Building the Kantorovich potential of three electrons on 7 sites of a triangular lattice

A finite lattice model has three electrons, at most one per site. Along two unit vectors at 60°, the sites are A (1,0), B (1,1), C (1,2), D (0,3), E (1,3), F (1,4), G (0,5):

  A
   B
    C
   D E
      F
     G

The softened Coulomb pair energy 240/(r + 1) is rounded to w = 120, 88, 80, 66, 60, 52, 48, 43 at squared distances r² = 1, 3, 4, 7, 9, 13, 16, 21. The mean occupations are ρ = A 0.3, B 0.6, C 0.4, D 0.4, E 0.4, F 0.6, G 0.3. A plan is a mixture of configurations (lists of occupied sites) with these means, and V is the least mean repulsion of any plan. No quantum state with these occupations has less.

The pair energies are
    B   C   D   E   F   G
A 120  80  66  60  48  43
B     120  88  80  60  52
C         120 120  80  66
D             120  88  80
E                 120  88
F                     120

Given any potential u on the sites, call a configuration's repulsion minus its sum of u its net energy. If c is the lowest of the 35 net energies, averaging gives V ≥ c + Σ u_i ρ_i. Start from the Hartree potential Σ_{j≠i} w_ij ρ_j, rounded: u = A 196, B 203, C 260, D 245, E 260, F 202, G 210. The lowest is ACG, with c = 189 − 196 − 260 − 210 = −477, so V ≥ −477 + 670.8 = 193.8.

If every lowest configuration has at most k electrons in a set S, but ρ(S) > k, raising u on S by δ gains δ(ρ(S) − k), until a fuller configuration ties. Each step scans many sets for an S with a large gain. It lists the configurations that are lowest, then one that ties with them soonest and its present net energy. A site written twice counts double, and is raised by 2δ.
1. S = BCDEF has ρ = 2.4 but gets 1 from ACG. ACE has 2 there, at 260 − 196 − 260 − 260 = −456, so δ = 21. Now u = (196, 224, 281, 266, 281, 223, 210), c = −498, V ≥ 223.2.
2. S = BCDF has ρ = 2 but gets 1 from ACE, ACG, CEG. ACF has 2 there, at 208 − 196 − 281 − 223 = −492, so δ = 6. Now u = (196, 230, 287, 272, 281, 229, 210), c = −504, V ≥ 229.2.
3. S = BDF has ρ = 1.6 but gets at most 1 from ACE, ACF, ACG, CEG. CDF has 2 there, at 288 − 287 − 272 − 229 = −500, so δ = 4. Now u = (196, 234, 287, 276, 281, 233, 210), c = −508, V ≥ 231.6.
4. S = BEG has ρ = 1.3 but gets none from ACF, CDF. ADE has 1 there, at 246 − 196 − 276 − 281 = −507, so δ = 1. Now u = (196, 235, 287, 276, 282, 233, 211), c = −508, V ≥ 232.9.
5. S = ABBCCDE has ρ = 3.1 but gets 3 from ACF, ADE, BDF, BEG, CDF, CDG. ACE has 4 there, at 260 − 196 − 287 − 282 = −505, so δ = 3. Now u = (199, 241, 293, 279, 285, 233, 211), c = −517, V ≥ 233.2.

The lowest configurations can now be mixed into ρ, and such a plan attains the bound:
probability | configuration | repulsion | sum of u
0.3 | BDF | 88 + 60 + 88 = 236 | 753
0.3 | BEG | 80 + 52 + 88 = 220 | 737
0.2 | ACF | 80 + 48 + 80 = 208 | 725
0.1 | ACE | 80 + 60 + 120 = 260 | 777
0.1 | CDF | 120 + 80 + 88 = 288 | 805
Hence V = 0.3·236 + 0.3·220 + 0.2·208 + 0.1·260 + 0.1·288 = 233.2, which is 102.11 below the mean field, Σ_{i<j} w_ij ρ_i ρ_j = 335.31. Relative to that 102.11, the gap was 39% initially, 9.8% after step 1, 1.6% after step 3 and 0.29% after step 4.

A state with this density exceeds V by its mean net energy above c. The next configurations are CEG (2 above), ACG (3 above), BDG (6 above), ADF (8 above), BCF (10 above) and BCG (10 above). So any state with this density, quantum or classical, whose repulsion is at most 233.4 has at least 90% of its probability on the eight lowest ones.